The best order of 5 unequal ions in a quartic well

5 classical particles move on the x axis: 3 of kind A (charge q = 3, trap energy 0.75x⁴), 1 of kind B (charge q = 4, trap energy x⁴) and 1 of kind C (charge q = 6, trap energy 1.5x⁴). A pair at distance r adds qq′/r. Find the order in the ground state, and enclose its energy E₀.

Bounds, including the cost of other orders, are rounded outwards (lower ones down, upper ones up), and the closest rival's energy down and its slack up. Percentages come from the printed bounds.

In a fixed order each pair energy is convex in x′ − x, so it lies above its tangent at trial positions, a constant force qq′/r². The particles then decouple. With G the net force on one from the others, minimizing qx⁴/4 − Gx gives E ≥ E_trial − Σ [qx⁴/4 − Gx + ¾(G⁴/q)^(1/3)] for that whole order. Take ABAAC at −1.954, −1.105, −0.209, 0.632, 1.652. For each later particle, a row gives the distance, the pair energy and the force on that particle.
A₁ | 0.849, 14.13428, 16.648 | 1.745, 5.15759, 2.956 | 2.586, 3.48028, 1.346 | 3.606, 4.99168, 1.384
B₂ | 0.896, 13.39286, 14.947 | 1.737, 6.90846, 3.977 | 2.757, 8.70511, 3.157
A₃ | 0.841, 10.70155, 12.725 | 1.861, 9.67222, 5.197
A₄ | 1.02, 17.64706, 17.301
particle | G | qx³ | slack
A₁ | −22.334 | −22.382 | 3.3×10⁻⁵
B₂ | −5.433 | −5.397 | 4.4×10⁻⁵
A₃ | −0.019 | −0.027 | 9.7×10⁻⁵
A₄ | 0.747 | 0.757 | 1.5×10⁻⁵
C₅ | 27.039 | 27.051 | 1.4×10⁻⁶
The rows' pair energies sum to 27.76383 + 29.00643 + 20.37377 + 17.64706, and the trap adds 23.71751. The minimum for ABAAC is therefore in [118.50840, 118.50860].

trial for ABAAC | lower | upper | gap/E₀
equal spacing 0.9 from −2, matched to the equilibrium | 107 | 120 | 11%
equilibrium rounded to 0.1 | 116.2 | 118.9 | 2.3%
equilibrium rounded to 0.01 | 118.482 | 118.511 | 0.024%
equilibrium rounded to 0.001 | 118.50840 | 118.50860 | 0.00017%

The closest rival, BAAAC, taken at −1.844, −0.998, −0.191, 0.642, 1.656, has the unbalanced forces 0.0219, 0.0272, −0.0146, −0.0419, 0.0496, so it can't go below its energy less its slack, 118.5671 − 0.0006 = 118.5665. Certifying all 10 orders (up to reflection) at their equilibria, in interval arithmetic, took 0.02 s.
rank | order | spacings | E, at least
1 | ABAAC | 0.85, 0.90, 0.84, 1.02 | 118.50857
2 | BAAAC | 0.85, 0.81, 0.83, 1.01 | 118.5671
3 | AABAC | 0.77, 0.88, 0.93, 1.03 | 118.815
4 | AAABC | 0.76, 0.80, 0.93, 1.12 | 118.869
5 | ABACA | 0.86, 0.92, 1.10, 1.00 | 118.905
6 | ACAAB | 1.00, 1.09, 0.83, 0.86 | 118.926
7 | AABCA | 0.78, 0.90, 1.20, 1.00 | 119.292
8 | AAACB | 0.77, 0.81, 1.10, 1.10 | 119.385
9 | AACAB | 0.78, 1.05, 1.08, 0.87 | 119.87
10 | AACBA | 0.78, 1.06, 1.18, 0.87 | 119.93
The first equilibrium's energy is at most 118.50858. So 118.50857 ≤ E₀ ≤ 118.50858, and the ground state is ABAAC. Any inequivalent order costs at least 0.058 more, about 0.049% of E₀.